A quantum dot of 15 unit cubes in three layers

Layer 1:
· · · · ·
· A B · ·
· C · · ·

Layer 2:
· · D E ·
F G H I J
K L · · ·

Layer 3:
· M N · ·
· · O · ·
· · · · ·

Layers are stacked along z, with x to the right and y up the page. Bound the lowest eigenvalue λ of the continuum −∇² in the union of A to O, with ψ = 0 on its surface. How is the kinetic energy shared between the directions?

Bounds, including the ranges in percent, are rounded outwards (lower ones down, upper ones up). Gaps and those ranges come from the printed bounds.

Enlarging the dot lowers λ, so the enclosing 5×3×3 box gives λ ≥ π²(1/25 + 1/9 + 1/9) ≥ 2.588. The ball of the same volume 15, with a radius just under 1.5300, lies lower too (Faber–Krahn), so λ ≥ π²/1.5300² ≥ 4.216. Along a wall-to-wall chord of length ℓ, the kinetic energy is at least π²/ℓ² per unit probability. Summed over the axis-parallel chords through a point, 1/ℓ² is 1/25 + 1/9 + 1/4 = 361/900 in H; 1/25 + 1/4 + 1/4 = 27/50 in G; 1/4 + 1/4 + 1/4 = 3/4 in A, D, L and N; 1/25 + 1/4 + 1 = 129/100 in F and I; 1/9 + 1/4 + 1 = 49/36 in B and O; 1/4 + 1/4 + 1 = 3/2 in C, E and K; and no less in J and M. So λ ≥ 361π²/900 ≥ 3.958.

A plane section, which costs at least its own lowest level (certified separately), can replace two of the chords. Each cube then pays for its section and for the chord normal to it.

normal | sections and their lower bounds | a cheapest cube | λ ≥
x | BDHNO 4.69; ACGL 4.93; EI, FK 12.33; J, M 19.73 | H: 4.69 + π²/25 | 5.08
y | ABFGHIJO 4.14; DEMN 8.58; CKL 9.58 | A: 4.14 + π²/4 | 6.60
z | DEFGHIJKL 4.36; ABC, MNO 9.58 | H: 4.36 + π²/9 | 5.45

The inscribed 2×1×2 box ABGH gives λ ≤ 3π²/2 ≤ 14.81. A better trial state mixes the normalized ground states of four boxes, each extended by zero: u₁ on ABGH (2×1×2, level 14.81), u₂ on ACGL (1×2×2, level 14.81), u₃ on DEHI (2×2×1, level 14.81) and u₄ on FGKL (2×2×1, level 14.81). Where they overlap, (∫uᵢuⱼ, ∫∇uᵢ·∇uⱼ) is (0.360, 2.67) for u₁u₂ and u₂u₄; (0.114, 0.283) for u₁u₃ and u₁u₄. These are rounded to the safe side, and ψ = 10u₁ + 10u₂ + 4u₃ + 9u₄ has ∫ψ² ≥ 463.44 and ∫|∇ψ|² ≤ 5486.75, so λ ≤ 11.84.

Hersch's method gives each shared face its own number p, and adds p∫ψ² over that face to the energy on one side and −p∫ψ² on the other, which changes nothing in total. Each cube then separates into intervals with these Robin coefficients at their ends (∞ at walls), and λ is at least the lowest cube's level. The table gives each interval's two coefficients and its ground state, with rounded constants and coordinates measured within the cube, and adds up the exact levels, each rounded down.

cube | x ends: ground state | y | z | level ≥
A | (∞, 0.7): sin(1.92x) | (1.3, ∞): sin(2.12(1−y)) | (∞, −0.8): sin(0.759z) | 3.68 + 4.49 + 0.57 = 8.74
B | (−0.7, ∞): sin(0.921(1−x)) | (∞, ∞): sin(πy) | (∞, −1.6): sinh(1.43z) | 0.84 + 9.86 − 2.04 = 8.66
C | (∞, ∞): sin(πx) | (∞, −1.3): sinh(0.978y) | (∞, −1): z | 9.86 − 0.96 = 8.90
D | (∞, 1.9): sin(2.27x) | (−1.2, ∞): sinh(0.790(1−y)) | (∞, 1.1): sin(2.06z) | 5.14 − 0.63 + 4.24 = 8.75
E | (−1.9, ∞): sinh(1.80(1−x)) | (−0.2, ∞): sin(1.43(1−y)) | (∞, ∞): sin(πz) | −3.24 + 2.05 + 9.86 = 8.67
F | (∞, −1.9): sinh(1.80x) | (−0.1, ∞): sin(1.50(1−y)) | (∞, ∞): sin(πz) | −3.24 + 2.26 + 9.86 = 8.88
G | (1.9, −0.4): sin(0.698x + 0.35) | (1.2, ∞): sin(2.09(1−y)) | (0.8, ∞): sin(1.96(1−z)) | 0.48 + 4.37 + 3.83 = 8.68
H | (0.4, 2): sin(1.30(1−x) + 0.57) | (∞, 1.2): sin(2.09y) | (1.6, 1.9): cos(1.63z − 0.77) | 1.67 + 4.37 + 2.67 = 8.71
I | (−2, 3.3): sinh(1.98(1−x) + 0.69) | (∞, 0.2): sin(1.69y) | (∞, ∞): sin(πz) | −3.93 + 2.85 + 9.86 = 8.78
J | (−3.3, ∞): sinh(3.29(1−x)) | (∞, ∞): sin(πy) | (∞, ∞): sin(πz) | −10.83 + 9.86 + 9.86 = 8.89
K | (∞, −2): sinh(1.92x) | (∞, 0.1): sin(1.63y) | (∞, ∞): sin(πz) | −3.67 + 2.66 + 9.86 = 8.85
L | (2, ∞): sin(2.29(1−x)) | (∞, −1.2): sinh(0.790y) | (1, ∞): sin(2.03(1−z)) | 5.23 − 0.63 + 4.11 = 8.71
M | (∞, −3.3): sinh(3.29x) | (∞, ∞): sin(πy) | (∞, ∞): sin(πz) | −10.83 + 9.86 + 9.86 = 8.89
N | (3.3, ∞): sin(2.49(1−x)) | (0.2, ∞): sin(1.69(1−y)) | (−1.1, ∞): sinh(0.553(1−z)) | 6.22 + 2.85 − 0.31 = 8.76
O | (∞, ∞): sin(πx) | (∞, −0.2): sin(1.43y) | (−1.9, ∞): sinh(1.80(1−z)) | 9.86 + 2.05 − 3.24 = 8.67

Hence λ ≥ 8.66, set by B, which beats the planes' 6.60. Subdividing tightens this. Each row below uses the optimal p on its grid for the lower bound, and Rayleigh–Ritz with piecewise triquadratic functions for the upper one. Graded parts grow as 1:3:5 from both ends.

parts per side | numbers p | functions | lower | upper | gap/upper | time
1 | 19 | 39 | 8.74 | 10.61 | 18% | 10 ms
2 equal | 256 | 591 | 9.34 | 10.41 | 10% | 40 ms
4 equal | 2464 | 6111 | 9.80 | 10.31 | 4.9% | 0.5 s
4 graded | 2464 | 6111 | 9.92 | 10.28 | 3.5% | 0.5 s
6 graded | 8784 | 22319 | 10.07 | 10.26 | 1.9% | 3.6 s

Let T be the ground state's kinetic energy along one axis. Multiplying that term by t is the same as dividing lengths along the axis by √t, and the new level is at most 10.26 + (t − 1)T.

axis | t | lower | upper | hence
x | 0.64 | 8.65 | 8.94 | T ≤ 4.48
x | 1.44 | 11.04 | 11.45 | T ≥ 1.77
y | 0.64 | 8.40 | 8.70 | T ≤ 5.17
y | 1.44 | 11.41 | 11.80 | T ≥ 2.61
z | 0.64 | 8.56 | 8.86 | T ≤ 4.73
z | 1.44 | 11.17 | 11.57 | T ≥ 2.06

With 10.07 ≤ λ ≤ 10.26, T is 17% to 45% of λ along x (the best trial state has 30.4%), 25% to 52% of λ along y (the best trial state has 37.3%) and 20% to 47% of λ along z (the best trial state has 32.3%).